A ladder of bounds on the lowest ¹Σ⁺, ³Σ⁺ and ³Π levels of Li₂⁴⁺ beside a charge −1/2 (line, R = 0.6 bohr)

Two electrons move in the continuum around fixed point charges: Li(1), Li(2) and X lie on a line in that order, with spacing R, where R = 0.6. In atomic units Ĥ = h₁ + h₂ + 1/r₁₂, with h = −∇²/2 − 3/r_Li(1) − 3/r_Li(2) + (1/2)/r_X. Energies omit the Coulomb energy among the centres, −(3/2)/0.6 + 9/0.6 − (3/2)/1.2 = 11.25. The point group is C∞v, of whose rotations about the z axis only multiples of 45° are used to sort the states. In each of the sectors ¹Σ⁺ (totally symmetric), ³Σ⁺ and ³Π (transforming like x), the levels are E₀ ≤ E₁ ≤ …, with each multiplet counted once. Enclose E₀.

Bounds are rounded outwards (lower ones and ρ down, upper ones up). Percentage gaps come from the printed numbers.

The simplest bound drops the negative charge, which only repels the electrons, and unites the other centres. With the hydrogen-like g_A = −∇²/2 − 6/r_A, h ≥ (1/2)g_Li(1) + (1/2)g_Li(2), so dropping the electrons' own repulsion and filling each g's shells gives at least −36 for singlets (1s²) and −22.5 for triplets (1s 2s). The states of h below −1.3 are counted by the eigenvalues above 1 of its Birman–Schwinger kernel. Expanding that in 1518 Sturmians, with a bound on the rest, shows that eigenvalue number 15 is at most 0.911, so there are only 14: 6×σ + 3×π + δ. Gaussian orbitals |i⟩ approximate those, and 3×π + 5×σ + δ more, marked °, allow for correlation. Bounds on their residuals prove h ≥ Σ eᵢ|i⟩⟨i| − 1.3(1 − P), where P projects on all 27. These are the main ones used below, with their radius about the centre of |charge|, their mean inverse distance from each kind of centre (which shows where they sit) and their e:

orbital | √⟨r²⟩ | ⟨1/r_Li(1)⟩ | ⟨1/r_Li(2)⟩ | ⟨1/r_X⟩ | e
1σ | 0.500 | 2.79 | 2.61 | 1.12 | −9.832
2σ | 0.750 | 2.11 | 2.23 | 1.27 | −5.222
1π | 1.09 | 1.18 | 1.15 | 0.83 | −3.519
3σ | 1.51 | 0.99 | 0.88 | 0.72 | −2.967
4σ | 2.1 | 0.73 | 0.76 | 0.58 | −1.979
2π | 2.0 | 0.64 | 0.64 | 0.60 | −1.716
5σ | 2.0 | 0.64 | 0.65 | 0.75 | −1.699
3π | 2.6 | 0.55 | 0.54 | 0.47 | −1.596
4π° | 2.4 | 0.71 | 0.71 | 0.58 | −0.628

¹Σ⁺ has 11·12/2 (σ⊗σ) + 6·7/2 (π⊗π) + 2·3/2 (δ⊗δ) = 90 configurations. ³Σ⁺ has 11·10/2 (σ⊗σ) + 6·5/2 (π⊗π) + 2·1/2 (δ⊗δ) = 71 configurations. ³Π has 11·6 (σ⊗π) + 6·2 (π⊗δ) = 78 configurations. Without repulsion a configuration has its bare energy, the sum of its e. A state with an electron outside P is only known to lie above −9.832 − 1.3 = −11.132, a ceiling on every bound from these orbitals. Bazley's projection restores part of the repulsion: by Cauchy–Schwarz, 1/r₁₂ is at least the operator that is (Q r₁₂ Q)⁻¹ on a set Q of configurations and 0 elsewhere, so that replacement lowers every level.

Alone in Q, a configuration is lifted by 1/⟨r₁₂⟩, which is less than its true ⟨1/r₁₂⟩, while the others stay at their bare energies. The lowest few are:

sector | configuration | bare | ⟨r₁₂⟩ | bare + 1/⟨r₁₂⟩ | ⟨1/r₁₂⟩
¹Σ⁺ | (1σ)² | −9.832 − 9.832 = −19.664 | 0.6298 | −18.08 | 2.09
¹Σ⁺ | 1σ 2σ | −9.832 − 5.222 = −15.054 | 0.6768 | −13.58 | 2.05
¹Σ⁺ | 1σ 3σ | −9.832 − 2.967 = −12.799 | 1.455 | −12.11 | 0.942
¹Σ⁺ | 1σ 4σ | −9.832 − 1.979 = −11.811 | 1.968 | −11.30 | 0.699
³Σ⁺ | 1σ 2σ | −9.832 − 5.222 = −15.054 | 0.9365 | −13.99 | 1.24
³Σ⁺ | 1σ 3σ | −9.832 − 2.967 = −12.799 | 1.480 | −12.12 | 0.786
³Σ⁺ | 1σ 4σ | −9.832 − 1.979 = −11.811 | 1.978 | −11.31 | 0.616
³Σ⁺ | 1σ 5σ | −9.832 − 1.699 = −11.531 | 1.936 | −11.01 | 0.620
³Π | 1σ 1π | −9.832 − 3.519 = −13.351 | 1.149 | −12.48 | 1.03
³Π | 1σ 2π | −9.832 − 1.716 = −11.548 | 1.914 | −11.03 | 0.623
³Π | 1σ 3π | −9.832 − 1.596 = −11.428 | 2.450 | −11.02 | 0.514
³Π | 1σ 4π° | −9.832 − 0.628 = −10.460 | 2.136 | −9.99 | 0.673

With Q made of all configurations of the lowest orbitals (10 s in all), each sector's first two levels are bounded as follows:

orbitals | size of Q in ¹Σ⁺ | E₀ ≥ | E₁ ≥ | size of Q in ³Σ⁺ | E₀ ≥ | E₁ ≥ | size of Q in ³Π | E₀ ≥ | E₁ ≥
1 | 1 | −18.077 | −15.054 | 0 | −15.054 | −12.799 | 0 | −13.351 | −11.548
2 | 3 | −18.036 | −13.577 | 1 | −13.987 | −12.799 | 0 | −13.351 | −11.548
4 | 4 | −18.025 | −13.577 | 1 | −13.987 | −12.799 | 2 | −12.481 | −11.548
5 | 7 | −17.990 | −13.575 | 3 | −13.970 | −12.123 | 3 | −12.471 | −11.548
8 | 13 | −17.983 | −13.530 | 7 | −13.956 | −12.119 | 8 | −12.467 | −11.428
14 | 28 | −17.970 | −13.525 | 18 | −13.950 | −12.100 | 21 | −12.443 | ceiling
19 | 56 | −17.898 | −13.406 | 42 | −13.904 | −12.069 | 40 | −12.416 | ceiling
27 | 90 | −17.777 | −13.313 | 71 | −13.861 | −12.053 | 78 | −12.377 | ceiling

For a normalized ψ of K symmetrized correlated Gaussians, λ = ⟨Ĥ⟩ is an upper bound and r = (Ĥ − λ)ψ is the residual. If λ < ρ ≤ E₁, then (Ĥ − E₀)(Ĥ − ρ) ≥ 0, which gives Temple's E₀ ≥ λ − ‖r‖²/(ρ − λ). Even with half its kinetic energy, h is certified to stay above −14.8. So with T the electrons' kinetic energy and any s > 0, Ĥ + c ≥ (T + s)/2 for c = 29.6 + s/2. Dividing the product by Ĥ + c discounts the residual's short wavelengths, and gives the weighted bound E₀ ≥ λ − μ(ρ + c)/(ρ − λ) for a certified μ ≥ 2⟨r|(T + s)⁻¹|r⟩. Both norms are rounded up far enough to cover the rounding of λ.

¹Σ⁺ has ρ = −13.313, s = 5 and c = 32.1:

K | λ | ‖r‖² | μ | Temple's bound | weighted bound | seconds
4 | −17.482 | 50.6 | 0.413 | −29.7 | −19.344 | 0.07
8 | −17.622 | 31.4 | 0.128 | −24.91 | −18.181 | 0.1
16 | −17.667 | 17.3 | 0.0239 | −21.65 | −17.771 | 0.3
32 | −17.6759 | 7.91 | 0.00386 | −19.49 | −17.6926 | 0.7
64 | −17.67727 | 2.93 | 0.000401 | −18.349 | −17.67900 | 1.7
128 | −17.677401 | 1.26 | 2.79×10⁻⁵ | −17.967 | −17.677522 | 5.9
256 | −17.6774098 | 0.536 | 3.10×10⁻⁶ | −17.801 | −17.6774232 | 25

In the last row ρ − λ = 4.3644098, so the weighted bound subtracts 3.10×10⁻⁶·18.787/4.3644098 ≤ 0.0000134.

³Σ⁺ has ρ = −12.053, s = 5 and c = 32.1:

K | λ | ‖r‖² | μ | Temple's bound | weighted bound | seconds
4 | −13.497 | 55.7 | 0.641 | −52.1 | −22.396 | 0.07
8 | −13.721 | 37.7 | 0.231 | −36.4 | −16.498 | 0.1
16 | −13.819 | 21.5 | 0.0466 | −26.0 | −14.348 | 0.3
32 | −13.837 | 10.9 | 0.00932 | −19.95 | −13.942 | 0.9
64 | −13.8410 | 4.52 | 0.00105 | −16.37 | −13.8528 | 2.0
128 | −13.84136 | 1.69 | 0.000112 | −14.787 | −13.84262 | 6.5
256 | −13.841397 | 0.857 | 1.90×10⁻⁵ | −14.321 | −13.841610 | 21

In the last row ρ − λ = 1.788397, so the weighted bound subtracts 1.90×10⁻⁵·20.047/1.788397 ≤ 0.000213.

³Π has ρ = −11.132, s = 10 and c = 34.6 (its Gaussians also reach ³Φ, which Bazley's bound puts above −11.132):

K | λ | ‖r‖² | μ | Temple's bound | weighted bound | seconds
4 | −12.196 | 31.7 | 0.318 | −42.0 | −19.210 | 0.08
8 | −12.327 | 18.1 | 0.0751 | −27.5 | −13.802 | 0.2
16 | −12.360 | 8.98 | 0.0119 | −19.68 | −12.588 | 0.4
32 | −12.3653 | 4.64 | 0.00204 | −16.13 | −12.4042 | 1.1
64 | −12.36617 | 1.75 | 0.000291 | −13.79 | −12.37171 | 3.1
128 | −12.36626 | 0.820 | 6.39×10⁻⁵ | −13.031 | −12.36748 | 11
256 | −12.366286 | 0.568 | 2.20×10⁻⁵ | −12.827 | −12.366705 | 36

In the last row ρ − λ = 1.234286, so the weighted bound subtracts 2.20×10⁻⁵·23.468/1.234286 ≤ 0.000419.

Here are the lower bounds together. In brackets is each one's gap to the best upper bound, relative to the ionization energy (the ion's ground energy, from a separate trial function, less this level's upper bound: −9.831 + 17.677 = 7.846 for ¹Σ⁺, −9.831 + 13.841 = 4.010 for ³Σ⁺, −9.831 + 12.366 = 2.535 for ³Π).

method | ¹Σ⁺ | ³Σ⁺ | ³Π
united positive centres | −36 (234%) | −22.5 (216%) | −22.5 (400%)
bare | −19.664 (25%) | −15.054 (30%) | −13.351 (39%)
Bazley, one configuration | −18.077 (5.1%) | −13.987 (3.6%) | −12.481 (4.5%)
Bazley, 27 orbitals | −17.777 (1.3%) | −13.861 (0.49%) | −12.377 (0.42%)
Temple | −17.801 (1.6%) | −14.321 (12%) | −12.827 (18%)
weighted | −17.6774232 (0.00017%) | −13.841610 (0.0053%) | −12.366705 (0.017%)
E₀ ∈ | [−17.6774232, −17.6774098] | [−13.841610, −13.841397] | [−12.366705, −12.366286]

³Σ⁺ − ¹Σ⁺ is in [3.8357998, 3.8360262], and the first row whose bound on ³Σ⁺ proves that order is "bare". ³Π − ¹Σ⁺ is in [5.3107048, 5.3111372], and the first row whose bound on ³Π proves that order is "bare". The lowest triplet is ³Σ⁺, as the same methods give ³Π ≥ −12.366705 and at least −11.132 in every other sector. The last trial functions have these means, which are not bounds (Σ runs over the electrons, and equivalent centres are averaged):

state | kinetic energy | r₁₂ | 1/r₁₂ | Σ1/r_Li(1) | Σ1/r_Li(2) | Σ1/r_X
¹Σ⁺ | 10.599 | 0.687 | 1.886 | 5.362 | 5.066 | 2.244
³Σ⁺ | 12.038 | 0.989 | 1.179 | 4.730 | 4.686 | 2.377
³Π | 8.095 | 1.27 | 0.935 | 3.822 | 3.627 | 1.901